A Schur complement for the transverse-field Ising model on a square with a triangular roof

The bonds ⟨ij⟩ are 1–2, 1–4, 1–5, 2–3, 2–5, 3–4. With Pauli matrices, H = Σ J ZᵢZⱼ − Σ h Xᵢ. Enclose the lowest eigenvalue E₀ for
  (a) J = 1 on 1–5, 2–5 and 2 elsewhere; h = 1 on site 5, 3 on sites 1, 2 and 4 elsewhere
  (b) J = −3; h = 2

Bounds, including intermediate ones, are rounded outwards (lower ones down, upper ones up). Percentages come from the rounded numbers as printed.

(a) No off-diagonal element is positive, so by Perron–Frobenius some ground state is nonnegative and has every symmetry. Up to the site permutation (1 2)(3 4), and flipping all spins, the amplitudes (with their weights) are ψ₁ on ↑↑↑↑↑ (2), ψ₂ on ↓↑↑↑↑ (4), ψ₃ on ↑↑↓↑↑ (4), ψ₄ on ↑↑↑↑↓ (2), ψ₅ on ↓↓↑↑↑ (2), ψ₆ on ↓↑↓↑↑ (4), ψ₇ on ↓↑↑↓↑ (4), ψ₈ on ↓↑↑↑↓ (4), ψ₉ on ↑↑↓↓↑ (2), ψ₁₀ on ↑↑↓↑↓ (4). The weight w counts the configurations that share an amplitude. H is symmetric for the squared norm Σ wψ², and ⟨H⟩ = Σ wψ(Hψ)/Σ wψ². On the amplitudes, H acts as
  (Hψ)₁ = 10ψ₁ − 6ψ₂ − 8ψ₃ − ψ₄
  (Hψ)₂ = −3ψ₁ − 3ψ₅ − 4ψ₆ − 4ψ₇ − ψ₈
  (Hψ)₃ = −4ψ₁ + 2ψ₃ − 3ψ₆ − 3ψ₇ − 4ψ₉ − ψ₁₀
  (Hψ)₄ = −ψ₁ + 6ψ₄ − 6ψ₈ − 8ψ₁₀
  (Hψ)₅ = −6ψ₂ − 2ψ₅ − ψ₉ − 8ψ₁₀
  (Hψ)₆ = −4ψ₂ − 3ψ₃ − 9ψ₆ − 4ψ₈ − 3ψ₁₀
  (Hψ)₇ = −4ψ₂ − 3ψ₃ − ψ₇ − 4ψ₈ − 3ψ₁₀
  (Hψ)₈ = −ψ₂ − 3ψ₄ − 4ψ₆ − 4ψ₇ − 3ψ₉
  (Hψ)₉ = −8ψ₃ − ψ₅ − 6ψ₈ + 2ψ₉
  (Hψ)₁₀ = −ψ₃ − 4ψ₄ − 4ψ₅ − 3ψ₆ − 3ψ₇ − 2ψ₁₀

Single out ψ₆, which has the lowest diagonal entry. Call its index a, and write Hₐₖ for the coefficient of ψₖ in (Hψ)ₐ. The block Q of the other amplitudes has no positive off-diagonal element. So for any positive vector u, it exceeds the diagonal matrix of the ratios dₖ = (Qu)ₖ/uₖ by a sum of squares. Eliminating those amplitudes then proves H ≥ E, if E is below every dₖ and Σₖ HₐₖHₖₐ/(dₖ − E) ≤ Hₐₐ − E. With u = (4, 7, 6, 5, 8, 7, 7, 6, 8) the ratios are −55/4, −71/7, −19/2, −16, −16, −15, −68/7, −43/3, −95/8, and E = −16.77 passes:
  16/(−71/7 + 16.77) + 9/(−19/2 + 16.77) + 16/(−68/7 + 16.77) + 9/(−95/8 + 16.77) ≤ 7.7586 ≤ −9 + 16.77 = 7.77.

For an upper bound, ψ = (4, 8, 6, 6, 9, 15, 7, 8, 6, 9) has Hψ = (−62, −135, −103, −88, −144, −244, −116, −132, −93, −150) and ⟨H⟩ = (−496 − 4320 − 2472 − 1056 − 2592 − 14640 − 3248 − 4224 − 1116 − 5400)/(32 + 256 + 144 + 72 + 162 + 900 + 196 + 256 + 72 + 324) ≤ −16.3893. Second-order perturbation theory, Hₐₐ − Σₖ HₐₖHₖₐ/(Hₖₖ − Hₐₐ), gives −9 − 16/9 − 9/11 − 16/9 − 9/7 ≈ −14.659, provably too high.

Hence −16.77 ≤ E₀ ≤ −16.3893, a gap of 4.5% of the trial energy's depth below the best unsymmetrized configuration (at −8). Numerically (uncertified) E₀ ≈ −16.3986, so the lower bound has 98% of the slack.

(b) Now
  (Hψ)₁ = −18ψ₁ − 4ψ₂ − 4ψ₃ − 2ψ₄
  (Hψ)₂ = −2ψ₁ − 2ψ₅ − 2ψ₆ − 2ψ₇ − 2ψ₈
  (Hψ)₃ = −2ψ₁ − 6ψ₃ − 2ψ₆ − 2ψ₇ − 2ψ₉ − 2ψ₁₀
  (Hψ)₄ = −2ψ₁ − 6ψ₄ − 4ψ₈ − 4ψ₁₀
  (Hψ)₅ = −4ψ₂ + 6ψ₅ − 2ψ₉ − 4ψ₁₀
  (Hψ)₆ = −2ψ₂ − 2ψ₃ + 10ψ₆ − 2ψ₈ − 2ψ₁₀
  (Hψ)₇ = −2ψ₂ − 2ψ₃ − 2ψ₇ − 2ψ₈ − 2ψ₁₀
  (Hψ)₈ = −2ψ₂ − 2ψ₄ − 2ψ₆ − 2ψ₇ − 2ψ₉
  (Hψ)₉ = −4ψ₃ − 2ψ₅ − 4ψ₈ − 6ψ₉
  (Hψ)₁₀ = −2ψ₃ − 2ψ₄ − 2ψ₅ − 2ψ₆ − 2ψ₇ + 6ψ₁₀

Single out ψ₁. With u = (1, …, 1) the ratios are −8, −14, −14, −4, 2, −10, −10, −16, −4, and E = −20.51 passes:
  8/(−8 + 20.51) + 8/(−14 + 20.51) + 4/(−14 + 20.51) ≤ 2.4829 ≤ −18 + 20.51 = 2.51.

With u = (4, 6, 6, 2, 1, 2, 2, 3, 2) the ratios are −7/2, −26/3, −26/3, −9, −18, −16, −16, −18, −11, and E = −19.6 passes:
  8/(−7/2 + 19.6) + 8/(−26/3 + 19.6) + 4/(−26/3 + 19.6) ≤ 1.5945 ≤ −18 + 19.6 = 1.6.

For an upper bound, ψ = (28, 3, 5, 5, 1, 1, 1, 1, 2, 1) has Hψ = (−546, −64, −96, −94, −14, −10, −22, −24, −38, −20) and ⟨H⟩ = (−30576 − 768 − 1920 − 940 − 28 − 40 − 88 − 96 − 152 − 80)/(1568 + 36 + 100 + 50 + 2 + 4 + 4 + 4 + 8 + 4) = −8672/445 ≤ −19.4876. Second-order perturbation theory gives −18 − 4/9 − 2/3 − 1/3 ≈ −19.444, provably too high.

Hence −19.6 ≤ E₀ ≤ −19.4876, a gap of 7.6% of the trial energy's depth below the best unsymmetrized configuration (at −18). Numerically E₀ ≈ −19.5031, so the lower bound has 86% of the slack.